Effective mass along ∇y from the ground state's density, in a body-centred orthorhombic lattice with space group Iba2

In the infinite continuum, H = −∇² + (∇²√ρ)/√ρ has ground state √ρ, where

ρ = 1 + 0.6 C₁ + 0.6 C₂ − 0.2 C₃
C₁ = cos x cos y
C₂ = sin 2x sin y cos z
C₃ = sin 2z

The coordinates are the phases of the reciprocal basis vectors, in which ∇² = ∂x² + 1.5∂y² + 2∂z². For small k along ∇y the lowest band is φ|k|². Bound φ = m/m*, which is also a mean-field condensate's superfluid fraction at this density.

Bounds are rounded outwards (lower ones down, upper ones up). Percentages come from the printed numbers.

For periodic u, the state √ρ exp(iκ(y + u)) has energy κ²J, where J = ⟨ρ|∇(y + u)|²⟩ is a mean over the cell. The best u is exact to order κ², so φ = min J/1.5. Subdividing the cell proves 0.13 ≤ ρ ≤ 1.87, so φ ≥ 0.13. By Cauchy–Schwarz, any conserved current also gives a lower bound. A uniform one gives φ ≥ 1/⟨1/ρ⟩ ≥ 0.78, and straight streamlines (Leggett) the mean of each line's harmonic mean, φ ≥ 0.84. At fixed y, ρ averages to 1, so no u(y) improves on φ ≤ 1.

Any u has a residual r = ∇·ρ∇(y + u), and correcting it would lower J by exactly ⟨r (−∇·ρ∇)⁻¹ r⟩. Replacing ρ there by its extremes puts the minimum between J − R/0.13 and J − R/1.87, where R = ⟨r (−∇²)⁻¹ r⟩. These 14 waves are needed, with −∇²f = tf:

wave | t | mean square
f₁ = cos x sin y | 2.5 | 1/4
f₂ = sin 2x cos y cos z | 7.5 | 1/8
f₃ = sin x cos z | 3 | 1/4
f₄ = sin 2y | 6 | 1/2
f₅ = sin 2x cos y sin z | 7.5 | 1/8
f₆ = sin x cos 2y cos z | 9 | 1/8
f₇ = cos 2x sin 2y | 10 | 1/4
f₈ = cos x sin y sin 2z | 10.5 | 1/8
f₉ = sin 3x cos z | 11 | 1/4
f₁₀ = sin 2y cos 2z | 14 | 1/4
f₁₁ = sin 3x cos 2y cos z | 17 | 1/8
f₁₂ = cos 4x sin 2y | 22 | 1/4
f₁₃ = sin 2x cos y sin 3z | 23.5 | 1/8
f₁₄ = cos 4x sin 2y cos 2z | 30 | 1/8

∇y·∇C₁ = −1.5 f₁, ∇y·∇C₂ = 1.5 f₂ and ∇y·∇C₃ = 0. So u = 0 has r = −0.9 f₁ + 0.9 f₂ and R = 0.9²×(1/4)/2.5 + 0.9²×(1/8)/7.5 ≈ 0.09450, giving 0.515 ≤ φ ≤ 0.967, which gains nothing from below. Next vary u in f₁ and f₂.

−∇·(C₁∇f₁) = (3/4) f₄ + (5/4) f₇
−∇·(C₂∇f₁) = −(1/4) f₃ − (1/2) f₆ + (3/4) f₉ − (3/2) f₁₁
−∇·(C₃∇f₁) = (5/2) f₈
−∇·(C₁∇f₂) = f₃ + (7/4) f₆ + 2 f₉ + (11/4) f₁₁
−∇·(C₂∇f₂) = (3/8) f₄ + (7/8) f₁₀ − (11/8) f₁₂ − (15/8) f₁₄
−∇·(C₃∇f₂) = (7/4) f₅ + (23/4) f₁₃

With coefficients c₁ and c₂, J = 1.5 + 0.45 c₁ − 0.225 c₂ + 0.625 c₁² + 0.9375 c₂². Near its minimum, u = −0.36 f₁ + 0.12 f₂ has J ≈ 1.4055 and
r = −0.126 f₃ + 0.135 f₄ + 0.042 f₅ − 0.234 f₆ + 0.27 f₇ − 0.18 f₈ + 0.018 f₉ − 0.063 f₁₀ − 0.522 f₁₁ + 0.099 f₁₂ + 0.138 f₁₃ + 0.135 f₁₄.
Then R ≈ 0.00821 (its largest parts being 24% from f₁₁, 22% from f₇ and 18% from f₄), so 0.894 ≤ φ ≤ 0.935. The best u has the symmetry of ∇y·∇ρ, and all such waves up to a cutoff give:

symmetrized waves in u | J/1.5 ≤ | φ ≥ | φ ≤ | width/(1 − φ) | time
6 with t ≤ 7.5 | 0.936 | 0.905 | 0.933 | 40% | 1 ms
14 with t ≤ 11 | 0.933 | 0.916 | 0.932 | 23% | 1 ms
33 with t ≤ 22.5 | 0.9306 | 0.9272 | 0.9304 | 4.6% | 1 ms
74 with t ≤ 38.5 | 0.93005 | 0.92923 | 0.92999 | 1.1% | 2 ms
169 with t ≤ 67.5 | 0.92991 | 0.92974 | 0.92990 | 0.23% | 3 ms
379 with t ≤ 115.5 | 0.929877 | 0.929859 | 0.929876 | 0.024% | 12 ms

So 1.075412 ≤ m*/m ≤ 1.075432. Second order in ρ − 1 gives 1 − 0.09450/1.5, which is provably too high, by about 10% of 1 − φ. Along ∇x, φ lies in [0.9340, 0.9341], so that direction is lighter. Along ∇z, φ lies in [0.9636, 0.9637], so that direction is lighter.

Changing the modulation gives:

ρ | second order | certified φ
1 + 0.3 C₁ + 0.3 C₂ − 0.1 C₃ | 0.9843 | [0.9838, 0.9839]
1 + 0.6 C₂ − 0.2 C₃ | 0.9910 | [0.9906, 0.9907]
1 + 0.6 C₁ − 0.2 C₃ | 0.9460 | [0.9424, 0.9425]
1 + 0.6 C₁ + 0.6 C₂ | 0.9370 | [0.9306, 0.9307]